U⁴⁷⁺ with a weaker or stronger exclusion principle

U⁴⁷⁺ (rhodium-like uranium) has 45 electrons and a fixed nucleus, with H = Σᵢ(−½∇ᵢ² − 92/rᵢ) + W (continuum, nonrelativistic, atomic units), where W sums 1/rᵢⱼ over 990 pairs. Suppose that the electrons were fermions with g spin states: g = 2 is the real case, and g = 45 has the same lowest energy as bosons. Bound the lowest energy E(g) for g = 1, 2, 6, 8, 12 and 45.

Bounds on energies and on their ratios are rounded outwards (lower ones down, upper ones up). Gaps and percentages come from the printed numbers.

Without W, shell n holds gn² particles at −4232/n²:

g | shell populations | Σ 1/(2n²) | E(g) ≥
1 | 1, 4, 9, 16, 15 | 23/10 | −19468
2 | 2, 8, 18, 17 | 113/32 | −29889
6 | 6, 24, 15 | 41/6 | −57838
8 | 8, 32, 5 | 149/18 | −70064
12 | 12, 33 | 81/8 | −85698
45 | 45 | 45/2 | −190440

Smearing the 45 electrons to Gaussians of width s lowers their repulsion, and their difference from a screening charge (charges q shaped like exp(−r²/a²)) has a positive Coulomb energy. Dropping that square gives Onsager's inequality W ≥ Σᵢu(rᵢ) − D, with u(r) = maxₛ[Σq erf(r/√(a² + s²))/r − 1/(√(2π)s)] and D = ΣΣqq′/√(π(a² + a′²)). That leaves independent electrons, whose lowest levels we add up. This holds for every g, with g(2l + 1) places in each level of −½∇² − 92/r + u.

For g = 1, (q, a) = (1.7, 0.025), (5.4, 0.069), (15.8, 0.17), (22.1, 0.42) gives D ≤ 3393.46 and, per electron, the lower bounds 1s −3951.12, 2s −822.76, 2p³ −812.97, 3s −290.11, 3p³ −284.21, 3d⁵ −272.57, 4s −131.58, 4p³ −128.25, 4d⁵ −121.79, 4f⁷ −112.67, 5s −71.96, 5p³ −70.14, 5d⁵ −66.65, 5f⁶ −61.88, so E(1) ≥ −12619.26 − 3393.46 ≥ −16013. Hartree–Fock for 1s 2s 2p³ 3s 3p³ 3d⁵ 4s 4p³ 4d⁵ 4f⁷ 5s 5p³ 5d⁵ 5f⁶ gives E(1) ≤ −15859.

For g = 2, (q, a) = (1.5, 0.015), (5.8, 0.043), (16.3, 0.11), (21.4, 0.28) gives D ≤ 5287.29 (the unrounded sum of self-energies near 59.8, 312, 964, 652 and cross terms near 216, 249, 129, 903, 494, 1308) and, per electron, the lower bounds 1s² −3804.17, 2s² −733.56, 2p⁶ −714.21, 3s² −246.24, 3p⁶ −236.76, 3d¹⁰ −218.79, 4s² −112.78, 4p⁶ −108.36, 4d⁹ −100.23, so E(2) ≥ −19239.45 − 5287.29 ≥ −24527. Hartree–Fock for [Kr] 4d⁹ gives E(2) ≤ −24203.

For g = 6, (q, a) = (2.6, 0.0099), (4.2, 0.022), (19.8, 0.055), (18.2, 0.16) gives D ≤ 10666.66 and, per electron, the lower bounds 1s⁶ −3436.23, 2s⁶ −576.35, 2p¹⁸ −532.14, 3s⁶ −195.15, 3p⁹ −180.70, so E(6) ≥ −36451.20 − 10666.66 ≥ −47118. Hartree–Fock for 1s⁶ 2s⁶ 2p¹⁸ 3s⁶ 3p⁹ gives E(6) ≤ −46268.

For g = 8, (q, a) = (2.9, 0.0091), (4.9, 0.019), (27.5, 0.057), (9.6, 0.15) gives D ≤ 13678.21 and, per electron, the lower bounds 1s⁸ −3287.21, 2s⁸ −517.78, 2p²⁴ −465.12, 3s⁵ −181.30, so E(8) ≥ −42509.30 − 13678.21 ≥ −56188. Hartree–Fock for 1s⁸ 2s⁸ 2p²⁴ 3s⁵ gives E(8) ≤ −55068.

For g = 12, (q, a) = (2.8, 0.0077), (7.7, 0.016), (20.5, 0.053), (14, 0.09) gives D ≤ 16634.30 and, per electron, the lower bounds 1s¹² −3127.03, 2s¹² −480.47, 2p²¹ −422.86, so E(12) ≥ −52170.06 − 16634.30 ≥ −68805. Hartree–Fock for 1s¹² 2s¹² 2p²¹ gives E(12) ≤ −67368.

For g = 45, (q, a) = (5.3, 0.0068), (23.6, 0.014), (16, 0.028) gives D ≤ 47166.05 (the unrounded sum of self-energies near 1648, 15871, 3647 and cross terms near 9068, 3321, 13610) and, per electron, the lower bounds 1s⁴⁵ −2121.98, so E(45) ≥ −95489.10 − 47166.05 ≥ −142656. Hartree–Fock for 1s⁴⁵ gives E(45) ≤ −138378. By hand, 45 copies of exp(−ζr) with ζ = 92 − 5 × 44/16 = 78.25 give −45ζ²/2 ≤ −137768.

Each gap, split by evaluating the steps in the determinant, against its exchange and self-interaction energy X (uncertified):

g | gap | gap/upper bound's size | smearing loss | dropped square | the rest | X | gap/X
1 | 154 | 0.97% | 57 | 95 | 2 | 273 | 0.56
2 | 324 | 1.3% | 143 | 179 | 2 | 342 | 0.95
6 | 850 | 1.8% | 379 | 466 | 5 | 494 | 1.7
8 | 1120 | 2.0% | 493 | 619 | 8 | 564 | 2.0
12 | 1437 | 2.1% | 625 | 802 | 10 | 633 | 2.3
45 | 4278 | 3.1% | 1717 | 2528 | 33 | 1072 | 4.0

Thomas–Fermi theory would make E proportional to g^(2/3), which ratios of the bounds can test.

g | (g/2)^(2/3) | E(g)/E(2), certified | that scaling is
1 | 0.630 | 0.646 to 0.662 | too small
6 | 2.080 | 1.886 to 1.947 | too large
8 | 2.520 | 2.245 to 2.322 | too large
12 | 3.302 | 2.746 to 2.843 | too large
45 | 7.970 | 5.641 to 5.895 | too large

So the exclusion principle costs U⁴⁷⁺ between 113851 and 118453 hartree.